Effective mass along ∇x from the ground state's density, in a body-centred cubic lattice with space group Im3̄m

In the infinite continuum, H = −∇² + (∇²√ρ)/√ρ has ground state √ρ, where

ρ = 1 − 0.04 C₁ − 0.08 C₂
C₁ = cos(x + y) + cos(x − y) + cyclic
C₂ = cos 3x cos y + cos 3x cos z + cyclic

For small k along ∇x the lowest band is φ|k|². Bound φ = m/m*, which is also a mean-field condensate's superfluid fraction at this density. “+ cyclic” adds the two images, under x → y → z → x, of all the terms before it in its sum.

Bounds are rounded outwards (lower ones down, upper ones up). Percentages come from the printed numbers.

For periodic u, the state √ρ exp(iκ(x + u)) has energy κ²J, where J = ⟨ρ|∇(x + u)|²⟩ is a mean over the cell. The best u is exact to order κ², so φ = min J. Subdivision and a term-by-term estimate prove 0.28 ≤ ρ ≤ 1.25, so φ ≥ 0.28. By Cauchy–Schwarz, any conserved current also gives a lower bound. A uniform one gives φ ≥ 1/⟨1/ρ⟩ ≥ 0.98, and straight streamlines (Leggett) the mean of each line's harmonic mean, φ ≥ 0.98. At fixed x, ρ averages to 1, so no u(x) improves on φ ≤ 1.

Any u has a residual r = ∇·ρ∇(x + u), and correcting it would lower J by exactly ⟨r (−∇·ρ∇)⁻¹ r⟩. Replacing ρ there by its extremes puts the minimum between J − R/0.28 and J − R/1.25, where R = ⟨r (−∇²)⁻¹ r⟩. These 27 waves are needed, with −∇²f = tf:

wave | t | mean square
f₁ = sin x cos y + sin x cos z | 2 | 1/2
f₂ = sin 3x cos y + sin 3x cos z | 10 | 1/2
f₃ = sin x cos 3y + sin x cos 3z | 10 | 1/2
f₄ = sin 2x | 4 | 1/2
f₅ = sin 2x cos y cos z | 6 | 1/8
f₆ = sin x cos 2y cos z + sin x cos y cos 2z | 6 | 1/4
f₇ = sin 2x cos 2y + sin 2x cos 2z | 8 | 1/2
f₈ = sin 3x cos 2y cos z + sin 3x cos y cos 2z | 14 | 1/4
f₉ = sin 2x cos 3y cos z + sin 2x cos y cos 3z | 14 | 1/4
f₁₀ = sin x cos 3y cos 2z + sin x cos 2y cos 3z | 14 | 1/4
f₁₁ = sin 4x | 16 | 1/2
f₁₂ = sin 4x cos y cos z | 18 | 1/8
f₁₃ = sin 3x cos 3y + sin 3x cos 3z | 18 | 1/2
f₁₄ = sin x cos 4y cos z + sin x cos y cos 4z | 18 | 1/4
f₁₅ = sin 4x cos 2y + sin 4x cos 2z | 20 | 1/2
f₁₆ = sin 2x cos 4y + sin 2x cos 4z | 20 | 1/2
f₁₇ = sin 3x cos 3y cos 2z + sin 3x cos 2y cos 3z | 22 | 1/4
f₁₈ = sin 2x cos 3y cos 3z | 22 | 1/8
f₁₉ = sin 4x cos 3y cos z + sin 4x cos y cos 3z | 26 | 1/4
f₂₀ = sin 3x cos 4y cos z + sin 3x cos y cos 4z | 26 | 1/4
f₂₁ = sin x cos 4y cos 3z + sin x cos 3y cos 4z | 26 | 1/4
f₂₂ = sin 4x cos 4y + sin 4x cos 4z | 32 | 1/2
f₂₃ = sin 6x | 36 | 1/2
f₂₄ = sin 6x cos y cos z | 38 | 1/8
f₂₅ = sin x cos 6y cos z + sin x cos y cos 6z | 38 | 1/4
f₂₆ = sin 6x cos 2y + sin 6x cos 2z | 40 | 1/2
f₂₇ = sin 2x cos 6y + sin 2x cos 6z | 40 | 1/2

∇x·∇C₁ = −2 f₁ and ∇x·∇C₂ = −3 f₂ − f₃. So u = 0 has r = 0.08 f₁ + 0.24 f₂ + 0.08 f₃ and R = 0.08²×(1/2)/2 + 0.24²×(1/2)/10 + 0.08²×(1/2)/10 ≈ 0.004800, giving 0.9828 ≤ φ ≤ 0.9962. Next vary u in f₁, f₂ and f₃.

−∇·(C₁∇f₁) = f₁ + 2 f₄ + 6 f₅ + 3 f₆ + 2 f₇
−∇·(C₂∇f₁) = (1/2) f₃ + f₄ + f₅ − (1/2) f₆ + (3/2) f₉ + (3/2) f₁₀ + 2 f₁₁ + 5 f₁₂ + (5/2) f₁₄ + (3/2) f₁₅ + (3/2) f₁₆
−∇·(C₁∇f₂) = 9 f₂ + 6 f₄ + 14 f₅ + 4 f₇ + 11 f₈ + 12 f₁₁ + 26 f₁₂ + 7 f₁₅
−∇·(C₂∇f₂) = f₇ + (7/2) f₈ + (7/2) f₉ + (9/2) f₁₃ + (5/2) f₁₅ + (5/2) f₁₆ + (11/2) f₁₇ + (13/2) f₁₉ + (13/2) f₂₀ + 4 f₂₂ + 9 f₂₃ + 19 f₂₄ + 5 f₂₆
−∇·(C₁∇f₃) = 7 f₆ + 4 f₇ + 11 f₉ + 13 f₁₄ + 7 f₁₆
−∇·(C₂∇f₃) = (1/2) f₁ + f₄ − f₇ − (7/2) f₉ + (7/2) f₁₀ + (5/2) f₁₅ − (5/2) f₁₆ + 11 f₁₈ + (13/2) f₁₉ + (13/2) f₂₁ + 4 f₂₂ + (19/2) f₂₅ + 5 f₂₇

With coefficients c₁, c₂ and c₃, J = 1 − 0.08 c₁ − 0.24 c₂ − 0.08 c₃ + 0.98 c₁² − 0.04 c₁c₃ + 4.82 c₂² + 5 c₃². Near its minimum, u = 0.041 f₁ + 0.025 f₂ + 0.008 f₃ has J ≈ 0.995047 and
r = −0.00004 f₁ − 0.001 f₂ + 0.00164 f₃ + 0.0132 f₄ + 0.02712 f₅ + 0.00552 f₆ + 0.00992 f₇ + 0.018 f₈ + 0.0132 f₉ + 0.00716 f₁₀ + 0.01856 f₁₁ + 0.0424 f₁₂ + 0.009 f₁₃ + 0.01236 f₁₄ + 0.01852 f₁₅ + 0.01056 f₁₆ + 0.011 f₁₇ + 0.00704 f₁₈ + 0.01716 f₁₉ + 0.013 f₂₀ + 0.00416 f₂₁ + 0.01056 f₂₂ + 0.018 f₂₃ + 0.038 f₂₄ + 0.00608 f₂₅ + 0.01 f₂₆ + 0.0032 f₂₇.
Then R ≈ 0.000112 (its largest parts being 19% from f₄, 14% from f₅ and 11% from f₁₂), so 0.99464 ≤ φ ≤ 0.99496. The best u has the symmetry of ∇x·∇ρ, and all such waves up to a cutoff give:

symmetrized waves in u | J ≤ | φ ≥ | φ ≤ | width/(1 − φ) | time
7 with t ≤ 10 | 0.99500 | 0.99473 | 0.99495 | 4.3% | 1 ms
17 with t ≤ 20 | 0.994938 | 0.994837 | 0.994916 | 1.5% | 1 ms
42 with t ≤ 38 | 0.994908 | 0.994890 | 0.994904 | 0.27% | 1 ms
94 with t ≤ 70 | 0.99490149 | 0.99490053 | 0.99490128 | 0.015% | 18 ms
209 with t ≤ 122 | 0.99490110 | 0.99490105 | 0.99490109 | 0.00078% | 24 ms

So 1.00512504 ≤ m*/m ≤ 1.00512509. Second order in ρ − 1 gives 1 − 0.004800, which is provably too high, by about 5.9% of 1 − φ.

Changing the modulation gives:

ρ | second order | certified φ
1 − 0.02 C₁ − 0.04 C₂ | 0.99880 | [0.99877, 0.99878]
1 + 0.02 C₁ + 0.04 C₂ | 0.99880 | [0.99881, 0.99882]
1 − 0.08 C₂ | 0.99680 | [0.99677, 0.99678]
1 − 0.04 C₁ | 0.99840 | [0.99836, 0.99837]